A ground-state bootstrap for a spin-½ chain with XXZ, ZXX and X terms

Each site n ∈ ℤ has a spin ½, with Pauli matrices Xₙ, Yₙ, Zₙ, and

H = Σₙ [XₙXₙ₊₁Zₙ₊₂ + ZₙXₙ₊₁Xₙ₊₂ + Xₙ].

Without a trial state, bound ⟨XₙXₙ₊₁⟩ and the energy per site, e, in every translation-invariant ground state.

Bounds are rounded outwards (lower ones down, upper ones up). Widths and percentages come from the printed bounds.

A ground state is stationary and no local operator A can lower its energy, so ⟨[H, A]⟩ = 0 and ⟨A†[H, A]⟩ ≥ 0. Here

[H, Xₙ] = 2i(Xₙ₋₂Xₙ₋₁Yₙ + YₙXₙ₊₁Xₙ₊₂),
[H, Yₙ] = 2i(Zₙ − Xₙ₋₂Xₙ₋₁Xₙ + Zₙ₋₂Xₙ₋₁Zₙ + Xₙ₋₁ZₙZₙ₊₁ + Zₙ₋₁ZₙXₙ₊₁ − XₙXₙ₊₁Xₙ₊₂ + ZₙXₙ₊₁Zₙ₊₂),
[H, Zₙ] = 2i(−Yₙ − Zₙ₋₂Xₙ₋₁Yₙ − Xₙ₋₁YₙZₙ₊₁ − Zₙ₋₁YₙXₙ₊₁ − YₙXₙ₊₁Zₙ₊₂).

A semidefinite program over locally translation-invariant density matrices on four spins gives only ⟨XₙXₙ₊₁⟩ ≥ −1. Each line adds one equation, or the real part of one inequality, rescaled and with its strings translated to the origin. It was picked for its gain and brevity, from up to 12 violated ones tried at that step. Its value at the previous optimum and the program's new bound follow. Any last steps that gained almost nothing are left out.
- A = Y₁X₂: ⟨Z₁X₂ + Z₁Z₂ − X₁X₃ + Z₁Z₃ − X₁X₂X₃X₄ + Y₁Y₂X₃X₄ + Z₁X₂Z₃X₄⟩ = 0 (was −2.00), and now ⟨XₙXₙ₊₁⟩ ≥ −0.732.
- A = 2X₁ + iY₁: ⟨X₁ − 8X₁X₂ + 7X₁X₂Z₃ + 7Z₁X₂X₃⟩ ≤ 0 (was 5.85), and now ⟨XₙXₙ₊₁⟩ ≥ −0.707.
- A = Z₁Y₂: ⟨Y₁Y₂ − Z₁X₂ − Z₁Z₂ + Z₁X₂X₃X₄ + Z₁X₂Y₃Y₄ − Z₁Z₂X₃Z₄⟩ = 0 (was −0.42), and now ⟨XₙXₙ₊₁⟩ ≥ −0.675.
- A = Y₁Z₂: ⟨X₁Z₂ − Y₁Y₂ + Z₁Z₂ − X₁X₂X₃Z₄ − Y₁Y₂X₃Z₄ + Z₁X₂Z₃Z₄⟩ = 0 (was 0.39), and now ⟨XₙXₙ₊₁⟩ ≥ −0.667.

Starting afresh from ⟨XₙXₙ₊₁⟩ ≤ 1:
- A = X₁Y₂: ⟨X₁Z₂ + Z₁Z₂ − X₁X₃ + Z₁Z₃ − X₁X₂X₃X₄ + X₁X₂Y₃Y₄ + X₁Z₂X₃Z₄⟩ = 0 (was −2.00), and now ⟨XₙXₙ₊₁⟩ ≤ 0.749.
- A = Y₁X₂: ⟨Z₁X₂ + Z₁Z₂ − X₁X₃ + Z₁Z₃ − X₁X₂X₃X₄ + Y₁Y₂X₃X₄ + Z₁X₂Z₃X₄⟩ = 0 (was −0.19), and now ⟨XₙXₙ₊₁⟩ ≤ 0.746.
- A = Z₁Y₂: ⟨Y₁Y₂ − Z₁X₂ − Z₁Z₂ + Z₁X₂X₃X₄ + Z₁X₂Y₃Y₄ − Z₁Z₂X₃Z₄⟩ = 0 (was −0.42), and now ⟨XₙXₙ₊₁⟩ ≤ 0.744.

Starting afresh from e ≤ 1.906:
- A = Z₁Y₂ − 2iZ₁Z₂: ⟨10X₁ + 4X₁X₂ + 4X₁Z₂ + 4Z₁X₃ + 9X₁X₂Z₃ + 11Z₁X₂X₃ + 4Z₁X₂X₃X₄⟩ ≤ −4 (was 26.63), and now e ≤ 0.364.
- A = Y₁Z₂ − Z₁Y₂ − 2iZ₁Z₂: ⟨4X₁ − 2X₁Z₂ + 2Z₁X₂ + 2X₁Z₃ − 2Z₁X₃ + 6X₁X₂Z₃ + 6Z₁X₂X₃ − Z₁X₂X₄ − X₁X₃Z₄ + 2X₁X₂X₃Z₄ − 2Z₁X₂X₃X₄⟩ ≤ 0 (was 7.16), and now e ≤ 0.091.
- A = Y₂ − X₁Y₂: ⟨2X₁ − 2X₁X₂ − 2X₁Z₂ − 2X₁Z₃ − 2Z₁X₃ + 7X₁X₂Z₃ + 5Z₁X₂X₃ − 2X₁X₂X₃Z₄ − 2X₁Z₂X₃X₄⟩ ≤ 0 (was 5.78), and now e ≤ −0.003.

The state may be averaged over complex conjugation and over the Pauli strings that commute with H, which settles many equations. With the remaining ones that fit the window (for single strings A within it), and the inequalities of all A on k adjacent spins, the bounds are as follows. Widths are those of e, relative to the estimate |e| ≈ 1.74644 from the trial state below.

spins | k | equations | ⟨XₙXₙ₊₁⟩ | e | width / |e| | time
3 | 1 | 1 | −0.791 to 0.825 | −2.237 to 0.286 | 144% | 0.07 s
4 | 2 | 5 | −0.615 to 0.706 | −1.906 to −0.275 | 93% | 0.2 s
5 | 3 | 22 | −0.505 to 0.688 | −1.7674 to −0.775 | 57% | 2 s
6 | 3 | 94 | −0.460 to 0.644 | −1.756 to −0.816 | 54% | 29 s

A matrix-product state of bond dimension 32 has ⟨XₙXₙ₊₁⟩ = 0.6290 and proves e ≤ −1.74644. On five spins:

conditions | ⟨XₙXₙ₊₁⟩
equations only | −0.587 to 0.694
equations, k = 1 | −0.572 to 0.690
equations, k = 2 | −0.567 to 0.688
equations, k = 3 | −0.505 to 0.688
e ≤ −1.74644 only | 0.444 to 0.711
equations, k = 3, e ≤ −1.74644 | 0.525 to 0.642

The interval from commutators, of width 1.193, is 4.5 times wider than the one from the trial energy, of width 0.267. On five spins positivity alone gives e ≥ −1.7697, and commutators raise that to −1.7674, closing about 10% of its gap to −1.74644. Without a trial state, the best bounds are −0.460 ≤ ⟨XₙXₙ₊₁⟩ ≤ 0.644 and −1.756 ≤ e ≤ −0.816. They come from the first table's row for six spins. The programs' certificates are not printed.